Random isotopes in a harmonic nbo net: the zero-point energy

Atoms of mass 1 on the infinite nbo net (the face and edge centres of a cubic lattice, with square-planar bonds) have one displacement x each. A site has 4 neighbours. A bond costs ½K(x_i − x_j)², with K = 1. Independently, with probability 1/5, each atom has its mass multiplied by 1/4.
Bound the quantum ground-state energy per atom, e, with ħ = 1.

Bounds and ranges, including those in percent, are rounded outwards (lower ends down, upper ends up). Gaps and other percentages come from the printed bounds.

Let ξ = 1 or 4 be the factor on an atom's inverse mass, so that ξ_k = ⟨ξᵏ⟩ = 1.6, 4, 13.6, 52, 205.6. With D the force-constant matrix in mass-weighted coordinates, e = ½ tr √D per atom. This is 0.96191 to 0.96196 if every ξ = 1, and 1.92382 to 1.92392 if every ξ = 4. It is jointly concave in the ξ's and, as a trace norm, jointly convex in their square roots. By Jensen's inequality, the uniform crystal with ξ = 1.6 gives e ≤ 1.2168, and that with ξ = 1.44 = ⟨√ξ⟩² gives e ≥ 1.1542. The latter is also the energy of two pure domains, up to rounding.

At most μ₀ = 1 mode per atom can have ω > 0. The moments μ_k = tr Dᵏ per atom are sums over closed walks on the atoms. Staying has the weight 4/m, and stepping along a bond −K/m. Using one atom j times brings a factor ξ_j:
μ₁ = 4ξ₁ = 6.4
μ₂ = 16ξ₂ + 4ξ₁² = 74.24
μ₃ = 64ξ₃ + 48ξ₁ξ₂ = 1177.6
μ₄ = 256ξ₄ + 256ξ₁ξ₃ + 132ξ₂² + 24ξ₁²ξ₂ = 21240.32
μ₅ = 1024ξ₅ + 1280ξ₁ξ₄ + 1360ξ₂ξ₃ + 240ξ₁²ξ₃ + 240ξ₁ξ₂² = 405514.24

Now 2e sums ω over the modes, and μ_k sums ω²ᵏ. By Hölder's inequality, e ≤ ½√(μ₀μ₁) ≤ 1.2650 and e ≥ ½√(μ₁³/μ₂) ≥ 0.9395. Polynomials that are nonnegative for ω ≥ 0 and have no odd power beyond ω, summed over the modes, do better:
(ω − 2)²(ω − 4)²(ω² + 12ω + 44) = ω⁶ − 48ω⁴ + 1200ω² − 3456ω + 2816 ≥ 0, so 6912e ≤ 2816μ₀ + 1200μ₁ − 48μ₂ + μ₃, or e ≤ 1.1734.
ω(ω − 3)²(ω − 4)²(61ω³ + 854ω² + 4309ω + 8232) = 61ω⁸ − 3194ω⁶ + 64621ω⁴ − 762480ω² + 1185408ω ≥ 0, so 2370816e ≥ 762480μ₁ − 64621μ₂ + 3194μ₃ − 61μ₄, or e ≥ 1.0747.

Such polynomials with n double roots need the moments up to μ_2n, and the best roots are Gauss nodes. The moments are exact, from an expansion in the fluctuations of ξ with the listed number of terms.
n | μ_2n/μ_(2n−1) | terms | e ≥ | e ≤ | gap/upper bound | seconds from n − 1 to n
2 | 18.0 | 112 | 1.105 | 1.172 | 5.7% | 0.001
3 | 19.7 | 732 | 1.1337 | 1.1623 | 2.5% | 0.003
4 | 20.6 | 4484 | 1.1471 | 1.1585 | 0.98% | 0.007
5 | 21.3 | 26660 | 1.1520 | 1.1577 | 0.49% | 0.04
6 | 21.8 | 156692 | 1.1537 | 1.1572 | 0.30% | 0.3
7 | 22.3 | 911672 | 1.15494 | 1.15689 | 0.17% | 2
In all, 1.15494 ≤ e ≤ 1.15689.

The random mixture lies 0.05% to 0.23% above two pure domains, so zero-point motion strictly favours demixing. At other probabilities, with n = 6 or the domains for the lower bound:
probability | μ₁ | μ₂ | e ≥ | e ≤ | excess over domains
0.1 | 5.2 | 46.76 | 1.05810 (domains) | 1.05992 | at most 0.18%
0.25 | 7 | 88.25 | 1.2023 | 1.2057 | at most 0.28%
0.5 | 10 | 161 | 1.4439 | 1.4470 | 0.06% to 0.29%
0.75 | 13 | 238.25 | 1.68417 | 1.68655 | 0.04% to 0.20%
0.9 | 14.8 | 286.76 | 1.82764 | 1.82934 | at most 0.094%